First hole band in a continuum model of twisted bilayer WSe₂ at 3°, with a 5 meV bias

Take a moiré period of 6.3 nm and a mass of 0.43 mₑ, rounded so that a wave p = (h, j), in reciprocal vectors 60° apart, costs 118|p|² = 118(h² + hj + j²) meV. Summing over g = (1, 0), (−1, 1), (0, −1), and with illustrative couplings, one valley's holes see −16 Σ cos(g·r + 128°) + 2.5 in layer 1 and −16 Σ cos(g·r − 128°) − 2.5 in layer 2. Tunnelling out of layer 2 multiplies by −9 Σ exp(iq·r), over q = (−1/3, −1/3), (2/3, −1/3), (−1/3, 2/3). Bloch vector k has p = k + G + K in layer 1 and k + G − K in layer 2, with K = (1/3, 1/3). G is any reciprocal vector. With bands E₁(k) ≤ E₂(k) ≤ …, bound the first one's width W and the gap Δ = min E₂ − max E₁, and test whether the band is topological.

Bounds not marked as approximate are rounded outwards (lower ones down, upper ones up), scaled squared distances up and margins down. Percentages and bounds on W and Δ come from the printed numbers.

The potential is at least −50.1 and the tunnelling at most 27 in norm, so H ≥ 118|p|² − 77.1. Using that on the waves beyond a cutoff, in the Schur complement, gives a lower matrix to set against Ritz's. At Γ and ±K, combine each wave with its turns by 120°, which takes (1, 0) to (−1, 1), and by 240°, weighted by 1, ωᵐ and ω²ᵐ, with ω = exp(2πi/3). H conserves this rotation index m, and the waves with |p|² ≤ 1/3 give these small matrices:

k | m | layer: diagonal entry | size of coupling | lowest level ≤ | with more waves
Γ | 0 | 1: 118/3 + 2.5 − 16 cos 128° ≈ 51.68; 2: 118/3 − 2.5 − 16 cos 128° ≈ 46.68 | 18 | 31.1 | [30.4, 30.5]
Γ | 1 | 1: 118/3 + 2.5 − 16 cos 248° ≈ 47.83; 2: 118/3 − 2.5 − 16 cos 248° ≈ 42.83 | 9 | 36.0 | [33.6, 33.7]
Γ | 2 | 1: 118/3 + 2.5 − 16 cos 8° ≈ 25.99; 2: 118/3 − 2.5 − 16 cos 8° ≈ 20.99 | 9 | 14.2 | [13.1, 13.2]
K | 0 | 1: 118/3 + 2.5 − 16 cos 128° ≈ 51.68; 2: −2.5 | 9√3 | −6.6 | [−9.5, −9.4]
K | 1 | 1: 118/3 + 2.5 − 16 cos 8° ≈ 25.99 | – | 26.0 | [22.1, 22.2]
K | 2 | 1: 118/3 + 2.5 − 16 cos 248° ≈ 47.83 | – | 47.9 | [44.4, 44.5]
−K | 0 | 1: 2.5; 2: 118/3 − 2.5 − 16 cos 128° ≈ 46.68 | 9√3 | −2.4 | [−5.2, −5.1]
−K | 1 | 2: 118/3 − 2.5 − 16 cos 8° ≈ 20.99 | – | 21.0 | [17.2, 17.3]
−K | 2 | 2: 118/3 − 2.5 − 16 cos 248° ≈ 42.83 | – | 42.9 | [39.7, 39.8]

In the whole zone |k| ≤ 1/√3, and one lower matrix serves for all levels below 29 if the omitted waves lie higher:

waves | omitted waves at least | upper − lower for E₁ and E₂ at the corners
24 | 118(√(13/3) − 1/√3)² − 77.1 ≈ 190 | up to about 0.30
42 | 118(√(19/3) − 1/√3)² − 77.1 ≈ 367 | up to about 0.0040

The rotations and a mirror with complex conjugation leave 1/6 of the zone, a triangle with corners Γ = (0, 0), K′ = (2/3, −1/3) and K = (1/3, 1/3) (K′ is equivalent to −K). Cut it into cells, and let μ ≤ E₁ be the lower matrix's least eigenvalue. For any point c, μ − 118|k − c|² is concave in k, so its least value at the corners bounds the whole cell. With rounded entries, four triangles give E₁ ≥ −12.4:

corners | μ there | c | 118 × squared distance to c | least difference
Γ, (1/3, −1/6), (1/6, 1/6) | 13.1, 2.2, −1.3 | (0.22, 0.06) | 7.7, 4.6, 1.1 | −2.4
(1/6, 1/6), (1/3, −1/6), K | −1.3, 2.2, −9.5 | (0.33, 0.18) | 3.5, 14.1, 2.9 | −12.4
(1/3, −1/6), (1/2, 0), K | 2.2, −3.1, −9.5 | (0.33, 0.18) | 14.1, 3.7, 2.9 | −12.4
(1/3, −1/6), K′, (1/2, 0) | 2.2, −5.2, −3.1 | (0.6, −0.2) | 7.5, 1.6, 3.6 | −6.8

From above, freeze each cell's lowest state at its centre. Its energy is convex in k, so the corners prove E₁ ≤ 18.0:

corners | frozen state's energy there
Γ, (1/6, −1/12), (1/6, 1/6) | 18.0, 12.4, 3.5
(1/6, −1/12), (1/3, −1/6), (1/6, 1/6) | 11.5, 6.8, 5.3
(1/6, 1/6), (1/3, −1/6), K | −0.8, 15.0, −7.4
(1/3, −1/6), K′, K | 5.9, 5.3, 10.2

E₂ is bounded from below like E₁, after adding to the lower matrix a large multiple of the projector on the centre's lowest state, which has rank one. Conversely, E₁ ≤ −9.498 at K, E₁ ≥ 13.147 at Γ and E₂ ≤ 8.663 at (25/48, −1/24), found by the bisection below, so Δ ≤ −4.484 and W ≥ 22.645. The slack is the distance to that, as a share of it. Now bisect the worst cell repeatedly, each half keeping its parent's bound if that is better. Here the corner values and distances aren't rounded.

triangles, at most | min E₁ ≥ | max E₁ ≤ | min E₂ ≥ | W ≤ | slack | time
4 | −12.2 | 18.0 | 4.6 | 30.2 | 33% | 76 ms
16 | −9.502 | 13.173 | 8.313 | 22.675 | 0.13% | 0.3 s
64 | −9.502 | 13.173 | 8.657 | 22.675 | 0.13% | 0.8 s

So 22.645 ≤ W ≤ 22.675 and −4.516 ≤ Δ ≤ −4.484 meV. The bands overlap in energy, so these bounds don't show that band 1 is separate, or decide its Chern number.

As the bias (half of which is added to layer 1, and half taken from the last layer) varies from its 5 meV, these are the lowest state's m and the least margin by which it lies below the next:

bias | Γ | K | −K
0 | 2, by 13 | 0, by 26 | 0, by 26
5 | 2, by 14 | 0, by 31 | 0, by 22
15 | 2, by 18 | 0, by 41 | 0, by 13
40 | 2, by 21 | 0, by 64 | 1, by 6.4
80 | 2, by 22 | 0, by 101 | 1, by 20

So bands 1 and 2 touch at −K between 15 and 40.